Certified correlations of the spin-(½, 1) XXZ bond-alternating chain with a staggered field along z

Each cell n ∈ ℤ has spins aₙ and bₙ of lengths ½ and 1 (ħ = 1), and

H = Σₙ [aˣₙbˣₙ + aʸₙbʸₙ + 0.25 (aᶻₙbᶻₙ + aᶻₙ) + 0.5 (bˣₙaˣₙ₊₁ + bʸₙaʸₙ₊₁) + 0.125 bᶻₙaᶻₙ₊₁ − 0.25 bᶻₙ].

Bound the mean of O = aˣₙbˣₙ + aʸₙbʸₙ, averaged over n, in every ground state, and then other correlations.

Bounds, including those on probabilities, are rounded outwards (lower ones down, upper ones up). Widths and probabilities come from the printed bounds.

The spectrum of O runs from about −0.707 to about 0.707. A matrix-product state of bond dimension χ = 32 has energy at most U = −1.0556 per cell. A ground state of H is a trial state for H + tΣₙO, so if that operator's energy is at least L(t), then t⟨O⟩ ≥ L(t) − U.

For t = 1, that operator is the sum of the translates of

K = 0.66 (aˣ₁bˣ₁ + aʸ₁bʸ₁) + 1.34 (aˣ₂bˣ₂ + aʸ₂bʸ₂) − 0.24 aᶻ₁bᶻ₁ + 0.49 aᶻ₂bᶻ₂ + 0.5 (bˣ₁aˣ₂ + bʸ₁aʸ₂) + 0.125 bᶻ₁aᶻ₂ + 0.22 aᶻ₁ + 0.03 aᶻ₂ − 0.16 bᶻ₁ − 0.09 bᶻ₂.

The lowest sectors of K begin at −1.536 for total Sᶻ = −1, −1.718 for 0 and −1.7192 for 1. So ⟨O⟩ ≥ (−1.720 + 1.0556)/1 ≥ −0.665.

For t = −0.25, take

K = 0.46 (aˣ₂bˣ₂ + aʸ₂bʸ₂) + 0.29 (aˣ₃bˣ₃ + aʸ₃bʸ₃) + 0.14 aᶻ₂bᶻ₂ + 0.11 aᶻ₃bᶻ₃ + 0.2 (bˣ₁aˣ₂ + bʸ₁aʸ₂) + 0.3 (bˣ₂aˣ₃ + bʸ₂aʸ₃) + 0.08 bᶻ₁aᶻ₂ + 0.045 bᶻ₂aᶻ₃ + 0.1 aᶻ₂ + 0.15 aᶻ₃ − 0.01 bᶻ₁ − 0.22 bᶻ₂ − 0.02 bᶻ₃.

The lowest sectors of K begin at −0.892 for total Sᶻ = 0, −0.922 for 1 and −0.925 for 2. So ⟨O⟩ ≤ (−0.925 + 1.0556)/(−0.25) ≤ −0.522.

Averaged over translations, any state's density matrix on the consecutive sites b₁, a₂, b₂, a₃, b₃, a₄, b₄ (written b₁…b₄) has equal marginals on its first and last five spins. Minimizing the energy over all such matrices, at round values of t picked with hindsight from the optimization below, gives:

t | L(t) | ⟨O⟩
−0.2 | −0.9449 | ≤ −0.553
−0.1 | −1.0000 | ≤ −0.556
−0.05 | −1.0285 | ≤ −0.542
0.1 | −1.1166 | ≥ −0.610
0.2 | −1.1772 | ≥ −0.608
0.5 | −1.366 | ≥ −0.621

With t optimized for each side, and shown rounded, the interval closes as follows. Each row rests on separate certificates, which are not printed. Widths are fractions of the operator's spectral range.

best cluster tried of each length, by L(0) | L(0) | best t (lower, upper) | ⟨O⟩ | width | time
b₁a₂b₂ | −1.085 | 0.98, −0.34 | −0.678 to −0.454 | 16% | 0.05 s
a₁…b₂ | −1.085 | 1.04, −0.446 | −0.664 to −0.478 | 13% | 0.08 s
b₁…b₃ | −1.0622 | 0.34, −0.23 | −0.628 to −0.532 | 6.8% | 0.2 s
a₁…b₃ | −1.0620 | 0.33, −0.231 | −0.627 to −0.533 | 6.6% | 0.4 s
b₁…b₄ | −1.0574 | 0.15, −0.128 | −0.608 to −0.556 | 3.7% | 7 s

Without any U, b₁…b₄ allows −0.708 to 0.708; with U = −0.815 (χ = 1), −0.708 to −0.140; with U = −1.0503 (χ = 2), −0.629 to −0.528.

The same method bounds other means. The last two columns, from the density matrix that gives L(0) and from the trial state, are uncertified.

operator | spectral range | proved on b₁…b₄ | width | at L(0) | trial state
aˣₙbˣₙ + aʸₙbʸₙ | 1.414 | −0.608 to −0.556 | 3.7% | −0.583 | −0.583
aᶻₙbᶻₙ | 1 | −0.332 to −0.286 | 4.6% | −0.309 | −0.314
bˣₙaˣₙ₊₁ + bʸₙaʸₙ₊₁ | 1.414 | −0.344 to −0.253 | 6.4% | −0.299 | −0.289
bᶻₙaᶻₙ₊₁ | 1 | −0.212 to −0.153 | 5.9% | −0.183 | −0.185
aᶻₙ | 1 | −0.230 to −0.166 | 6.4% | −0.198 | −0.203
bᶻₙ | 2 | 0.651 to 0.730 | 4.0% | 0.698 | 0.703
(bᶻₙ)² | 1 | 0.696 to 0.757 | 6.1% | 0.729 | 0.732
aᶻₙaᶻₙ₊₁ | 0.5 | 0.029 to 0.062 | 6.6% | 0.045 | 0.046
aˣₙaˣₙ₊₁ + aʸₙaʸₙ₊₁ | 1 | 0.088 to 0.132 | 4.4% | 0.110 | 0.101

These averages over n have consequences. The spins aₙ and bₙ are entangled for at least some n, as −0.556 < −0.5, the limit for separable states. The spin bₙ has z component 0 with mean probability 24.3 to 30.4%.